CH₂⁷⁺ as an isosceles triangle with an apex of 150°: a lower bound from the local energy, built term by term

An electron moves around these fixed nuclei, with positions (x, y, z) in bohr:
  1: charge 6 at (−0.001, 0, 0)
  2: charge 1 at (0.071, 0.27, 0)
  3: charge 1 at (0.071, −0.27, 0)
E is the ground-state energy. In atomic units, without the constant repulsion between the nuclei, H = −∇²/2 + V, where V is the sum over the nuclei of −(charge)/(distance from the nucleus). Write Δ for ∇².
A variational calculation with many Gaussians gives E ≈ −24.613 (computed). The task is to prove a lower bound without a basis set.

Terms that are alike share a coefficient, and are written as sums:
  Σ is over all the nuclei
  Σ_A is over nucleus 1
  Σ_B is over nuclei 2 and 3
  Σ_K is over the pairs (1, 2) and (1, 3), 0.28 apart
  Σ_L is over the pair (2, 3), 0.54 apart
Inside a sum, a is the electron's distance from the first nucleus and b from the second. So |∇a| = 1 and Δa = 2/a, and c = ∇a·∇b is the cosine of the angle between the directions to the two nuclei. Also r² = x² + y² + z².

The local energy of φ = exp(−S) is
  W = Hφ/φ = V + ΔS/2 − |∇S|²/2.
For any state ψ, integration by parts gives ⟨ψ|H − W|ψ⟩ = ∫|∇ψ − ψ∇φ/φ|²/2 ≥ 0, so E ≥ inf W (Barta's inequality). Here S must be finite inside the region. It may have cusps, but no kink across a surface, which would add a delta function to W. W is concave in the coefficients of S, so optimizing them is a convex problem with one constraint for each configuration, and only a few constraints are active. Adding a multiple of f to S changes W at the rate Δf/2 − ∇S·∇f. It can raise the best bound by at most its coefficient times the sum of these rates, weighted by the active constraints' Lagrange multipliers. Limits are for ε → 0⁺. Where W diverges, the constraint is that its leading coefficient is not negative, and the rates are those of that coefficient. The rates use the printed coefficients. Multipliers and optimized values are only computed. The multipliers add up to 1, apart from those where W diverges, and negligible ones are left out. “Proved” means that W ≥ the bound was verified for all configurations by interval arithmetic on boxes, with 1/r as a coordinate far away, and with each pole bounded through its coefficient. Proved bounds are rounded down, and the gaps and their percentages come from the bounds and E as printed.

Start with S = α Σ_A(a) + β Σ_B(a), a product of orbitals on all the nuclei. W's poles at the nuclei must not be negative, so α ≥ 6 and β ≥ 1. But far away all the ∇a are parallel, so |∇S|² tends to at least 64, and the best bound is only −32. S needs each cusp only near its own nucleus.

Each new term comes from a scan of simple ones, with additive constants sized from the variational calculation. Every candidate in turn is added, with all the coefficients roughly optimized, and one is picked by how close its bound comes to the computed E, with a penalty for a long formula. The other candidates shown are sampled afterwards, favouring those that gain, but leaving out any that beat it or nearly tie. Pairs of the candidates shown are tried too, though some may be skipped. A pair is kept only if it looks clearly better than those tried that include the term picked and have no tiny coefficient. The search also tries dropping a term that it added earlier, or changing any additive constant in it. These tries are reported only when they are adopted.

Round 1. About 190 candidates are tried for a term γf, including these:
  f = Σ_L(ln(0.05 + (a − b)²)), Δf = Σ_L(4(a − b)/(a(0.05 + (a − b)²)) − 4(a − b)/(b(0.05 + (a − b)²)) + 4(1 − c)/(0.05 + (a − b)²) + 8(a − b)²(c − 1)/(0.05 + (a − b)²)²).
  f = Σ_L(ln(0.1 + (a − b)²)), Δf = Σ_L(4(a − b)/(a(0.1 + (a − b)²)) − 4(a − b)/(b(0.1 + (a − b)²)) + 4(1 − c)/(0.1 + (a − b)²) + 8(a − b)²(c − 1)/(0.1 + (a − b)²)²).
  f = ln(2 Σ_A(exp(−8a)) + Σ_B(exp(−8a))).
  f = ln(5 Σ_A(exp(−5a)) + Σ_B(exp(−5a))).
With all the coefficients optimized again:
  f | best γ | bound
  Σ_L(ln(0.05 + (a − b)²)) | −0.069 | −29.25
  Σ_L(ln(0.1 + (a − b)²)) | −0.11 | −28.23
  ln(2 Σ_A(exp(−8a)) + Σ_B(exp(−8a))) | −0.11 | −25.06
  ln(5 Σ_A(exp(−5a)) + Σ_B(exp(−5a))) | −0.36 | −24.91
Keep ln(5 Σ_A(exp(−5a)) + Σ_B(exp(−5a))), so that S = α Σ_A(a) + β Σ_B(a) + γ ln(5 Σ_A(exp(−5a)) + Σ_B(exp(−5a))).
With γ = −0.365, β = 0.23 and α = 4.39, E ≥ −24.93 is proved, which leaves a gap of 0.32 to the computed E.
At the optimum, the active constraints are:
  (1) (−0.13, 0, 0), 0.13 from nucleus 1: multiplier 0.55
  (2) (0.2, 0.09, 0), 0.22 from nuclei 1 and 2: multiplier 0.41
  (3) (0.08, 0.32, 0), 0.051 from nucleus 2: multiplier 0.04

Round 2. About 170 candidates are tried for a term δf, including these:
  f = ln(Σ(a)), for which, with m for the sum, ∇m = Σ((1)∇a), Δm = Σ(2/a) and Δf = Δm/m − |∇m|²/m².
  f = Σ_K(ln(0.01 + (a − b)²)), Δf = Σ_K(4(a − b)/(a(0.01 + (a − b)²)) − 4(a − b)/(b(0.01 + (a − b)²)) + 4(1 − c)/(0.01 + (a − b)²) + 8(a − b)²(c − 1)/(0.01 + (a − b)²)²).
  f = 1/Σ(a), for which, with m for the sum, ∇m = Σ((1)∇a), Δm = Σ(2/a) and Δf = 2|∇m|²/m³ − Δm/m².
  f = Σ_L(1/(a + b)), Δf = Σ_L(−2/(a(a + b)²) − 2/(b(a + b)²) + 4(1 + c)/(a + b)³).
  f = Σ_L(ab/(0.05 + a + b)), Δf = Σ_L(2a/(b(0.05 + a + b)) + 2b/(a(0.05 + a + b)) + 2c/(0.05 + a + b) − 2a(2 + c)/(0.05 + a + b)² − 2b(2 + c)/(0.05 + a + b)² + 4ab(1 + c)/(0.05 + a + b)³).
With all the coefficients optimized again:
  f | rates at (1), (2), (3) | weighted sum | best δ | bound
  ln(Σ(a)) | −4.2, −2.7, −0.023 | −3.4 | −0.077 | −24.706
  Σ_K(ln(0.01 + (a − b)²)) | −53, 150, −110 | 28 | no gain (meaning under about 1% of what is left to gain)
  1/Σ(a) | 9.9, 6.6, 4.9 | 8.3 | 0.032 | −24.738
  Σ_L(1/(a + b)) | 8.4, −0.40, −4.9 | 4.3 | 0.043 | −24.800
  Σ_L(ab/(0.05 + a + b)) | −1.3, −0.25, 9.4 | −0.44 | no gain
Keep ln(Σ(a)), so that S = α Σ_A(a) + β Σ_B(a) + γ ln(5 Σ_A(exp(−5a)) + Σ_B(exp(−5a))) + δ ln(Σ(a)).
With δ = −0.08, γ = −0.364, β = 0.3264 and α = 4.488, E ≥ −24.711 is proved, which leaves a gap of 0.098.
At the optimum, the active constraints are:
  (1) (0.16, 0.1, 0), 0.19 from nuclei 1 and 2: multiplier 0.53
  (2) (−0.2, 0.23, 0), 0.27 from nucleus 2: multiplier 0.45
  (3) (0.1, 0.43, 0), 0.16 from nucleus 2: multiplier 0.02
  (4) (ε − 0.001, 0, 0), on nucleus 1: εW → α − 4.55γ + 1.79δ − 6 (to three digits), multiplier 1.9

Round 3. About 170 candidates are tried for a term ηf, including these:
  f = Σ_L(ab/(0.05 + a + b)).
  f = Σ_K((a − b)⁴), Δf = Σ_K(8(a − b)³/a − 8(a − b)³/b + 24(1 − c)(a − b)²).
  f = ln(1.5 Σ_A(exp(−12a)) + Σ_B(exp(−12a))).
  f = Σ_K(ab/(a + b)), Δf = Σ_K(2a/(b(a + b)) + 2b/(a(a + b)) + 2c/(a + b) − 2a(2 + c)/(a + b)² − 2b(2 + c)/(a + b)² + 4ab(1 + c)/(a + b)³).
With all the coefficients optimized again:
  f | rates at (1), (2), (3), (4) | weighted sum | best η | bound
  Σ_L(ab/(0.05 + a + b)) | 0.677, −1.03, −0.987, 0 | −0.12 | no gain
  Σ_K((a − b)⁴) | 0.11, −0.071, −0.37, −0.17 | −0.30 | −0.12 | −24.680
  ln(1.5 Σ_A(exp(−12a)) + Σ_B(exp(−12a))) | 20.1, 37.9, 9.83, −11.5 | 6.1 | 0.0048 | −24.689
  Σ_K(ab/(a + b)) | −1.2, −3.2, −3.5, 2.0 | 1.7 | 0.016 | −24.690
Keep Σ_K((a − b)⁴), so that S = α Σ_A(a) + β Σ_B(a) + γ ln(5 Σ_A(exp(−5a)) + Σ_B(exp(−5a))) + δ ln(Σ(a)) + η Σ_K((a − b)⁴).
With η = −0.12, δ = −0.078, γ = −0.356, β = 0.332 and α = 4.505, E ≥ −24.682 is proved, which leaves a gap of 0.069.
At the optimum, the active constraints are:
  (1) (0.16, 0.1, 0), 0.19 from nuclei 1 and 2: multiplier 0.37
  (2) (−0.22, 0.25, 0), 0.29 from nucleus 2: multiplier 0.26
  (3) (−0.06, 0, 0), 0.059 from nucleus 1: multiplier 0.13
  (4) (0.1, 0.45, 0), 0.18 from nucleus 2: multiplier 0.13
  (5) (0.1, 0, 0), 0.10 from nucleus 1: multiplier 0.11

Round 4. About 160 candidates are tried for a term ζf, including these:
  f = Σ_L((a − b)²), Δf = Σ_L(12 − 4a/b − 4b/a − 4c).
  f = Σ_L(ln(0.01 + (a − b)²)), Δf = Σ_L(4(a − b)/(a(0.01 + (a − b)²)) − 4(a − b)/(b(0.01 + (a − b)²)) + 4(1 − c)/(0.01 + (a − b)²) + 8(a − b)²(c − 1)/(0.01 + (a − b)²)²).
  f = ln(Σ(1/(0.2 + a²))), for which, with m for the sum, ∇m = Σ((−2a/(0.2 + a²)²)∇a), Δm = Σ(8a²/(0.2 + a²)³ − 6/(0.2 + a²)²) and Δf = Δm/m − |∇m|²/m².
  f = y²/(0.01 + r²), Δf = 2/(0.01 + r²) − 14y²/(0.01 + r²)² + 8r²y²/(0.01 + r²)³.
  f = x²/√(0.01 + r²), Δf = −7x²/((0.01 + r²)√(0.01 + r²)) + 3r²x²/((0.01 + r²)²√(0.01 + r²)) + 2/√(0.01 + r²).
With all the coefficients optimized again:
  f | rates at (1), (2), (3), (4), (5) | weighted sum | best ζ | bound
  Σ_L((a − b)²) | 0.93, −1.1, 3.2, −4.3, 4.0 | 0.36 | 0.0044 | −24.679
  Σ_L(ln(0.01 + (a − b)²)) | −100, −31, 320, −14, 400 | 39 | 0.00012 | −24.678
  ln(Σ(1/(0.2 + a²))) | −3.2, 5.3, −5.0, 4.5, −6.6 | −0.60 | −0.015 | −24.675
  y²/(0.01 + r²) | 1.3, −6.6, 74, −9.8, 50 | 13 | 0.0018 | −24.666
  x²/√(0.01 + r²) | −6.3, −2.9, −4.1, 1.6, −9.0 | −4.4 | −0.0034 | −24.670
Keep y²/(0.01 + r²), so that S = α Σ_A(a) + β Σ_B(a) + γ ln(5 Σ_A(exp(−5a)) + Σ_B(exp(−5a))) + δ ln(Σ(a)) + η Σ_K((a − b)⁴) + ζy²/(0.01 + r²).
With ζ = 0.0018, η = −0.22, δ = −0.075, γ = −0.35, β = 0.3353 and α = 4.513, E ≥ −24.667 is proved, which leaves a gap of 0.054.
At the optimum, the active constraints are:
  (1) (−0.17, 0.25, 0), 0.24 from nucleus 2: multiplier 0.53
  (2) (0.13, 0.11, 0), 0.17 from nuclei 1 and 2: multiplier 0.2
  (3) (−0.067, 0.034, 0), 0.074 from nucleus 1: multiplier 0.12
  (4) (0.063, 0.024, 0), 0.068 from nucleus 1: multiplier 0.11
  (5) (0.09, 0.42, 0), 0.15 from nucleus 2: multiplier 0.04

Round 5. About 150 candidates are tried for a term κf, including these:
  f = Σ_K(a/(0.2 + b)), Δf = Σ_K(2/(a(0.2 + b)) − 2a/(b(0.2 + b)²) − 2c/(0.2 + b)² + 2a/(0.2 + b)³).
  f = Σ_L(ab/(a + b)), Δf = Σ_L(2a/(b(a + b)) + 2b/(a(a + b)) + 2c/(a + b) − 2a(2 + c)/(a + b)² − 2b(2 + c)/(a + b)² + 4ab(1 + c)/(a + b)³).
  f = x/(0.1 + r²)², Δf = 24r²x/(0.1 + r²)⁴ − 20x/(0.1 + r²)³.
  f = y²/√(0.01 + r²), Δf = −7y²/((0.01 + r²)√(0.01 + r²)) + 3r²y²/((0.01 + r²)²√(0.01 + r²)) + 2/√(0.01 + r²).
  f = y²/√(0.1 + r²), Δf = −7y²/((0.1 + r²)√(0.1 + r²)) + 3r²y²/((0.1 + r²)²√(0.1 + r²)) + 2/√(0.1 + r²).
  f = ln(Σ(exp(−12a))), for which, with m for the sum, ∇m = Σ((−12 exp(−12a))∇a), Δm = Σ((144 − 24/a) exp(−12a)) and Δf = Δm/m − |∇m|²/m².
With all the coefficients optimized again:
  f | rates at (1), (2), (3), (4), (5) | weighted sum | best κ | bound
  Σ_K(a/(0.2 + b)) | −9.6, −4.3, 26, 37, −13 | 0.72 | 0.0040 | −24.664
  Σ_L(ab/(a + b)) | −0.65, 1.8, −0.71, 0.33, −0.74 | −0.063 | no gain
  x/(0.1 + r²)² | 25, −480, 930, −940, 21 | −74 | −0.000017 | −24.665
  y²/√(0.01 + r²) | −5.2, −1.1, 5.0, 6.6, −8.7 | −2.0 | −0.0071 | −24.656
  y²/√(0.1 + r²) | −4.1, 0.031, 2.4, 2.7, −8.1 | −1.9 | −0.0079 | −24.655
  ln(Σ(exp(−12a))) | 24.7, 6.92, −67.3, −73.9, 3.32 | −1.6 | no gain
Keep y²/√(0.1 + r²), so that S = α Σ_A(a) + β Σ_B(a) + γ ln(5 Σ_A(exp(−5a)) + Σ_B(exp(−5a))) + δ ln(Σ(a)) + η Σ_K((a − b)⁴) + ζy²/(0.01 + r²) + κy²/√(0.1 + r²).
With κ = −0.008, ζ = 0.002, η = −0.2, δ = −0.078, γ = −0.347, β = 0.3406 and α = 4.533, E ≥ −24.657 is proved, which leaves a gap of 0.044.
At the optimum, the active constraints are:
  (1) (−0.24, 0, 0), 0.24 from nucleus 1: multiplier 0.3
  (2) (0.132, 0.11, 0), 0.17 from nuclei 1 and 2: multiplier 0.3
  (3) (−0.053, 0.043, 0), 0.067 from nucleus 1: multiplier 0.12
  (4) (0.1, 0.41, 0), 0.14 from nucleus 2: multiplier 0.11
  (5) (−0.23, 0.22, 0), 0.31 from nucleus 2: multiplier 0.1
  (6) (0.056, 0.047, 0), 0.074 from nucleus 1: multiplier 0.07

Round 6. About 150 candidates are tried for a term νf, including these:
  f = ln(Σ(1/(0.1 + a²))), for which, with m for the sum, ∇m = Σ((−2a/(0.1 + a²)²)∇a), Δm = Σ(8a²/(0.1 + a²)³ − 6/(0.1 + a²)²) and Δf = Δm/m − |∇m|²/m².
  f = x²/(0.1 + r²)², Δf = 2/(0.1 + r²)² − 28x²/(0.1 + r²)³ + 24r²x²/(0.1 + r²)⁴.
  f = x²/(0.05 + r²), Δf = 2/(0.05 + r²) − 14x²/(0.05 + r²)² + 8r²x²/(0.05 + r²)³.
  f = ln(Σ(1/(0.2 + a²))).
  f = x²/(0.01 + r²)², Δf = 2/(0.01 + r²)² − 28x²/(0.01 + r²)³ + 24r²x²/(0.01 + r²)⁴.
With all the coefficients optimized again:
  f | rates at (1), (2), (3), (4), (5), (6) | weighted sum | best ν | bound
  ln(Σ(1/(0.1 + a²))) | 8.3, −7.0, −10, 1.9, 8.9, −14 | −0.69 | −0.0048 | −24.653
  x²/(0.1 + r²)² | −140, −72, 15, 11, −29, 13 | −63 | −0.00024 | −24.645
  x²/(0.05 + r²) | −28, −13, 3.4, 3.4, −8.9, 3.0 | −12 | −0.0010 | −24.646
  ln(Σ(1/(0.2 + a²))) | 4.7, −4.7, −5.7, 2.9, 5.3, −8.7 | −0.44 | −0.012 | −24.653
  x²/(0.01 + r²)² | −1.5, −440, −5300, 33, 97, −4900 | −1100 | −0.0000014 | −24.654
Keep x²/(0.1 + r²)², so that S = α Σ_A(a) + β Σ_B(a) + γ ln(5 Σ_A(exp(−5a)) + Σ_B(exp(−5a))) + δ ln(Σ(a)) + η Σ_K((a − b)⁴) + ζy²/(0.01 + r²) + κy²/√(0.1 + r²) + νx²/(0.1 + r²)².
With ν = −0.00023, κ = −0.013, ζ = 0.0018, η = −0.2, δ = −0.078, γ = −0.345, β = 0.3396 and α = 4.5446, E ≥ −24.646 is proved, which leaves a gap of 0.033.

In all, S = 4.5446 Σ_A(a) + 0.3396 Σ_B(a) − 0.345 ln(5 Σ_A(exp(−5a)) + Σ_B(exp(−5a))) − 0.078 ln(Σ(a)) − 0.2 Σ_K((a − b)⁴) + 0.0018y²/(0.01 + r²) − 0.013y²/√(0.1 + r²) − 0.00023x²/(0.1 + r²)²
gives E ≥ −24.646. The gap is 0.13% of the binding energy, −E.